When does the finite-range well 1 + r first bind in two dimensions, |m| = 1? Pointwise and averaged bounds

Take H = −∇² − g v(r) (ħ = 1, mass ½) in the continuum in two dimensions, with v(r) = 1 + r for r < 1 and v = 0 beyond. Bound states with |m| = 1 appear at g = g₁, g₂, …. Write the radial function at zero energy as r f, and bound g₁ by iterating from f₀ = 1. Compare the start 1 − r⁴/3, and the case of |m| = 2.

Bounds are rounded outwards (lower ones down, upper ones up), and Temple's parameter ρ is rounded down. Errors and gaps come from the printed numbers.

Let h = Gf be the bounded solution of −h″ − 3h′/r = v f on r ≤ 1 with h′(1) = −2h(1), which joins on to the radial function 1/r outside. G has a positive kernel and eigenvalues 1/gⱼ, so g₁ lies between the extremes of f/Gf for any positive f (Collatz–Wielandt). Put fₙ₊₁ = Gfₙ.

v f₀ = 1 + r
f₁ = 5/12 − r²/8 − r³/15
f₀/f₁ has its minimum 1/(5/12) = 12/5 = 2.4 at r = 0, and has its maximum 1/(9/40) = 40/9 ≈ 4.4444 at r = 1. Indeed f₀ − (12/5)f₁ = r²(15 + 8r)/50 ≥ 0.
v f₁ = 5/12 + 5r/12 − r²/8 − 23r³/120 − r⁴/15
f₂ = 1919/14400 − 5r²/96 − r³/36 + r⁴/192 + 23r⁵/4200 + r⁶/720
f₁/f₂ has its minimum (5/12)/(1919/14400) = 6000/1919 ≈ 3.1266 at r = 0, and has its maximum (9/40)/(11/168) = 189/55 ≈ 3.4364 at r = 1. Indeed f₁ − (6000/1919)f₂ = r²(61005 + 32536r − 26250r² − 27600r³ − 7000r⁴)/1611960 ≥ 0.
v f₂ = 1919/14400 + 1919r/14400 − 5r²/96 − 23r³/288 − 13r⁴/576 + 359r⁵/33600 + 173r⁶/25200 + r⁷/720
f₃ = 10267/254016 − 1919r²/115200 − 1919r³/216000 + 5r⁴/2304 + 23r⁵/10080 + 13r⁶/27648 − 359r⁷/2116800 − 173r⁸/2016000 − r⁹/71280
f₂/f₃ has its minimum (1919/14400)/(10267/254016) = 846279/256675 ≈ 3.2971 at r = 0, and has its maximum (11/168)/(5196931/266112000) = 17424000/5196931 ≈ 3.3527 at r = 1. Then f₄ is found in the same way, but not written out.

G is symmetric, so aᵢ₊ⱼ = ∫₀¹ r³ v fᵢ fⱼ dr depends only on i + j, and each aₖ/aₖ₊₁ is a Rayleigh quotient above g₁.
a₀ = 1/4 + 1/5 = 9/20 = 0.45
a₁ = 5/48 + 1/12 − 1/48 − 23/840 − 1/120 = 11/84 ≈ 0.1309524, a₀/a₁ = 189/55 ≈ 3.436364
a₂ = 5196931/133056000 ≈ 0.03905822, a₁/a₂ = 17424000/5196931 ≈ 3.352748
a₃ = 4853399/415134720 ≈ 0.01169114, a₂/a₃ ≈ 3.340839
a₄ ≈ 0.003501459, a₃/a₄ ≈ 3.338934

Temple's inequality needs a number ρ ≤ g₂. Here Tr G = ∫₀¹ r v dr/2 = 5/12 ≈ 0.41667, so g₁ ≤ a₁/a₂ ≤ 3.353 gives g₂ ≥ 1/(5/12 − 1/3.353) ≥ 8.44. With ρ = 8.44, g₁ ≥ (ρaₖ₊₁ − aₖ)/(ρaₖ₊₂ − aₖ₊₁) if the numerator is positive, and k = 0 gives about 0.655238/0.198699. The row for fₙ gives the extremes of fₙ₋₁/fₙ, and then Temple's lower and Rayleigh's upper bound from the unrounded moments up to a₂ₙ, each pair with its relative gap.

iterate | least ratio | greatest | gap/g₁ | Temple | Rayleigh | gap/g₁
f₁ | 2.40 | 4.45 | 61% | 3.297 | 3.353 | 1.7%
f₂ | 3.12 | 3.437 | 9.5% | 3.33768 | 3.33894 | 0.038%
f₃ | 3.297 | 3.353 | 1.7% | 3.338530 | 3.338565 | 0.0010%
f₄ | 3.3310 | 3.3409 | 0.30% | 3.33855339 | 3.33855439 | 0.000030%

A validated node count gives 3.338554078 < g₁ < 3.338554079, and g₂ ≈ 19.70. Measured from the middle of that interval, the last step divided the least ratio's error by 5.5 and Rayleigh's by 35. Knowing g₂ ≥ 19.7 would raise Temple's bound at f₂ to 3.3385453, and cut its error from 0.026% to 0.00026%.

Starting instead from f₀ = 1 − r⁴/3:
v f₀ = 1 + r − r⁴/3 − r⁵/3
f₁ = 23/63 − r²/8 − r³/15 + r⁶/144 + r⁷/189
f₀/f₁ has its minimum 1/(23/63) = 63/23 ≈ 2.7391 at r = 0, and has its maximum (2/3)/(401/2160) = 1440/401 ≈ 3.5910 at r = 1. Indeed f₀ − (63/23)f₁ = r²(1890 + 1008r − 1840r² − 105r⁴ − 80r⁵)/5520 ≥ 0.
v f₁ = 23/63 + 23r/63 − r²/8 − 23r³/120 − r⁴/15 + r⁶/144 + 37r⁷/3024 + r⁸/189
f₂ = 175967/1555200 − 23r²/504 − 23r³/945 + r⁴/192 + 23r⁵/4200 + r⁶/720 − r⁸/11520 − 37r⁹/299376 − r¹⁰/22680
f₁/f₂ has its minimum (23/63)/(175967/1555200) = 3974400/1231769 ≈ 3.2266 at r = 0, and has its maximum (401/2160)/(109757/1995840) = 370524/109757 ≈ 3.3759 at r = 1.
a₀ = 1/4 + 1/5 − 1/12 − 2/27 + 1/108 + 1/117 = 2179/7020 ≈ 0.3103989
a₁ = 19787/213840 ≈ 0.09253180, a₀/a₁ = 862884/257231 ≈ 3.354510
a₂ ≈ 0.02769403, a₁/a₂ ≈ 3.341218
So a₁/a₂ gives g₁ ≤ 3.3413, an error of 0.082% instead of 0.43%, and f₁/f₂ lies between 3.22 and 3.376, a gap of 4.7% instead of 9.5%.

For |m| = 2, the radial function is r²f, −h″ − 5h′/r = v f with h′(1) = −4h(1), and aᵢ₊ⱼ = ∫₀¹ r⁵ v fᵢ fⱼ dr. From f₀ = 1:
v f₀ = 1 + r
f₁ = 5/24 − r²/12 − r³/21
f₀/f₁ has its minimum 1/(5/24) = 24/5 = 4.8 at r = 0, and has its maximum 1/(13/168) = 168/13 ≈ 12.923 at r = 1. Indeed f₀ − (24/5)f₁ = 2r²(7 + 4r)/35 ≥ 0.
v f₁ = 5/24 + 5r/24 − r²/12 − 11r³/84 − r⁴/21
f₂ = 299/10080 − 5r²/288 − 5r³/504 + r⁴/384 + 11r⁵/3780 + r⁶/1260
f₁/f₂ has its minimum (5/24)/(299/10080) = 2100/299 ≈ 7.0234 at r = 0, and has its maximum (13/168)/(1051/120960) = 9360/1051 ≈ 8.9058 at r = 1. Indeed f₁ − (2100/299)f₂ = r²(23268 + 13296r − 11025r² − 12320r³ − 3360r⁴)/602784 ≥ 0.
a₀ = 1/6 + 1/7 = 13/42 ≈ 0.3095238
a₁ = 5/144 + 5/168 − 1/96 − 11/756 − 1/210 = 1051/30240 ≈ 0.03475529, a₀/a₁ = 9360/1051 ≈ 8.905804
a₂ = 93517/22702680 ≈ 0.004119205, a₁/a₂ = 3156153/374068 ≈ 8.437378
a₃ ≈ 0.0004940341, a₂/a₃ ≈ 8.337897
a₄ ≈ 0.00005942606, a₃/a₄ ≈ 8.313425
Tr G = 5/24 ≈ 0.20833 and g₁ ≤ a₁/a₂ ≤ 8.438 allow ρ = 11.1. Temple's quotient at f₂ is about 0.00136457/0.000165595, so the moments give 8.240 ≤ g₁ ≤ 8.3135, while f₁/f₂ lies between 7.02 and 8.91. These gaps are 0.89% and 23% of the node count's g₁ ≈ 8.305.